The total spin of the ground state of a Heisenberg magnet on a graph of six sites and six bonds

Site i has spin sᵢ and spin vector Sᵢ (ħ = 1). How large can the total spin of a ground state be, and how much does a larger spin cost?
  (a) H = S₁·S₂ + S₂·S₃ + S₃·S₄ + S₃·S₅ + S₄·S₆ + S₅·S₆, with all spins 1/2
  (b) H = 2S₁·S₂ + 2S₂·S₃ + 2S₃·S₄ + 2S₃·S₅ + S₄·S₆ + S₅·S₆, with all spins 1
  (c) H = 2S₁·S₂ + S₂·S₃ + 2S₃·S₄ + 2S₃·S₅ + 2S₄·S₆ + 2S₅·S₆, with all spins 1

Bounds are rounded outwards (lower ones down, upper ones up). Percentages come from the rounded numbers as printed.

(a) First take 3a + 3b − c, where a = (1,2)(3,4)(5,6), b = (1,2)(3,5)(4,6), c = (1,4)(2,3)(5,6) are products of singlets (↑↓ − ↓↑)/√2. Between two of them, Sᵢ·Sⱼ is −3/4 or 3/4 times the overlap if their bonds link i to j in an odd or even number of steps, and otherwise 0. So
  ⟨a|H|a⟩ = (3/4)(−1 − 1 − 1) = −9/4
  ⟨a|b⟩ = 1/2, ⟨a|H|b⟩ = (3/8)(−1 − 1 − 1 − 1 − 1) = −15/8
  ⟨a|c⟩ = −1/2, ⟨a|H|c⟩ = (−3/8)(−1 − 1 − 1 − 1) = 3/2
  ⟨b|H|b⟩ = (3/4)(−1 − 1 − 1) = −9/4
  ⟨b|c⟩ = −1/4, ⟨b|H|c⟩ = (−3/16)(−1 − 1 − 1 − 1 − 1 − 1) = 9/8
  ⟨c|H|c⟩ = (3/4)(−1 − 1) = −3/2
and ⟨H⟩ = [9·(−9/4) + 18·(−15/8) − 6·(3/2) + 9·(−9/4) − 6·(9/8) − 3/2]/[9 + 18·(1/2) − 6·(−1/2) + 9 − 6·(−1/4) + 1] = −183/65 ≤ −2.8153.

If the spins of two groups of sites add up to p ≥ q, the scalar product of their spin vectors is at least −q(p + 1). Two groups of sites whose spins add up to p and q have, at total spin S, a scalar product of at least [S(S+1) − p(p+1) − q(q+1)]/2. When a block's field μ equals one of its allowed values of S, S(S+1)/2 − μS is least there. A multiplet of spin 1 or more has a member with Σᵢ Sᵢᶻ ≥ 1. On it, write H as the sum of the left sides in
  (1/2)[S₁·S₂ − (S₁ + S₂)ᶻ] ≥ (1/2)[(2 − 2·(3/4))/2 − 1] = −3/8
  (1/2)S₂·(S₁ + S₃) ≥ −(1/2)·(1/2)·2 = −1/2
  (1/2)S₃·(S₂ + S₄ + S₅) ≥ −(1/2)·(1/2)·(5/2) = −5/8
  (1/2)S₆·(S₄ + S₅) ≥ −1/2
  (1/2)[(S₃ + S₆)·(S₄ + S₅) − (S₃ + S₄ + S₅ + S₆)ᶻ] ≥ (1/2)[(2 − 2·2)/2 − 1] = −1
  (1/2)Σᵢ Sᵢᶻ ≥ 1/2
The shared terms add up: 1/2 + 1/2 = 1 for S₁·S₂, S₂·S₃, S₃·S₄, S₃·S₅, S₄·S₆, S₅·S₆; −1/2 + 1/2 = 0 for S₁ᶻ, S₂ᶻ, S₃ᶻ, S₆ᶻ, S₄ᶻ, S₅ᶻ. So its energy is at least −5/2 = −2.5.

Every ground state therefore has spin 0, and reaching spin 1 costs at least −5/2 + 183/65 = 41/130 ≥ 0.3153. Numerically (uncertified) the two energies are −2.851 and −2.126, so that is 43% of the true cost.

(b) First take the state with
  S₂ + S₄ + S₅ (spin 3) and S₁ + S₃ + S₆ (spin 3) coupled to spin 0, with scalar product −12
In a group of sites at its largest spin p, Sᵢ acts as sᵢ/p times the group's spin, and an inner bond gives sᵢsⱼ. This gives ⟨H⟩ = 2·(−4/3) + 2·(−4/3) + 2·(−4/3) + 2·(−4/3) − 4/3 − 4/3 = −40/3 ≤ −13.3333.

A multiplet of spin 2 or more has a member with Σᵢ Sᵢᶻ ≥ 2. On it, write H as the sum of the left sides in
  S₁·S₂ − (S₁ + S₂)ᶻ ≥ (2 − 2·2)/2 − 1 = −2
  S₂·(S₁ + S₃) ≥ −1·3 = −3
  S₃·(S₂ + S₄ + S₅) ≥ −1·4 = −4
  (S₃ + S₆)·(S₄ + S₅) − (S₃ + S₄ + S₅ + S₆)ᶻ ≥ (2 − 2·6)/2 − 1 = −6
  Σᵢ Sᵢᶻ ≥ 2
Here 1 + 1 = 2 for S₁·S₂, S₂·S₃, S₃·S₄, S₃·S₅; −1 + 1 = 0 for S₁ᶻ, S₂ᶻ, S₃ᶻ, S₆ᶻ, S₄ᶻ, S₅ᶻ. So its energy is at least −13.

Every ground state therefore has spin at most 1, and reaching spin 2 costs at least −13 + 40/3 = 1/3 ≥ 0.3333. Numerically the two energies are −14.164 and −11.417, so that is 12% of the true cost.

(c) First take the state with
  S₃ + S₆ (spin 2) and S₄ + S₅ (spin 2) coupled to spin 0, with scalar product −6
  the singlet S₁·S₂ = −2
A bond between separate factors of the state gives ⟨Sᵢᶻ⟩⟨Sⱼᶻ⟩. This gives ⟨H⟩ = 2·(−2) + 2·(−3/2) + 2·(−3/2) + 2·(−3/2) + 2·(−3/2) = −16.

A multiplet of spin 1 or more has a member with Σᵢ Sᵢᶻ ≥ 1. On it, write H as the sum of the left sides in
  (3/2)[S₁·S₂ − (S₁ + S₂)ᶻ] ≥ (3/2)[(2 − 2·2)/2 − 1] = −3
  (1/2)S₂·(S₁ + S₃) ≥ −(1/2)·1·3 = −3/2
  (1/2)S₃·(S₂ + S₄ + S₅) ≥ −(1/2)·1·4 = −2
  (1/2)S₆·(S₄ + S₅) ≥ −3/2
  (3/2)[(S₃ + S₆)·(S₄ + S₅) − (S₃ + S₄ + S₅ + S₆)ᶻ] ≥ (3/2)[(2 − 2·6)/2 − 1] = −9
  (3/2)Σᵢ Sᵢᶻ ≥ 3/2
Here 3/2 + 1/2 = 2 for S₁·S₂; −3/2 + 3/2 = 0 for S₁ᶻ, S₂ᶻ, S₃ᶻ, S₆ᶻ, S₄ᶻ, S₅ᶻ; 1/2 + 1/2 = 1 for S₂·S₃; 1/2 + 3/2 = 2 for S₃·S₄, S₃·S₅, S₄·S₆, S₅·S₆. So its energy is at least −31/2 = −15.5.

Every ground state therefore has spin 0, and reaching spin 1 costs at least −31/2 + 16 = 1/2 = 0.5. Numerically the two energies are −16.304 and −14.837, so that is 34% of the true cost.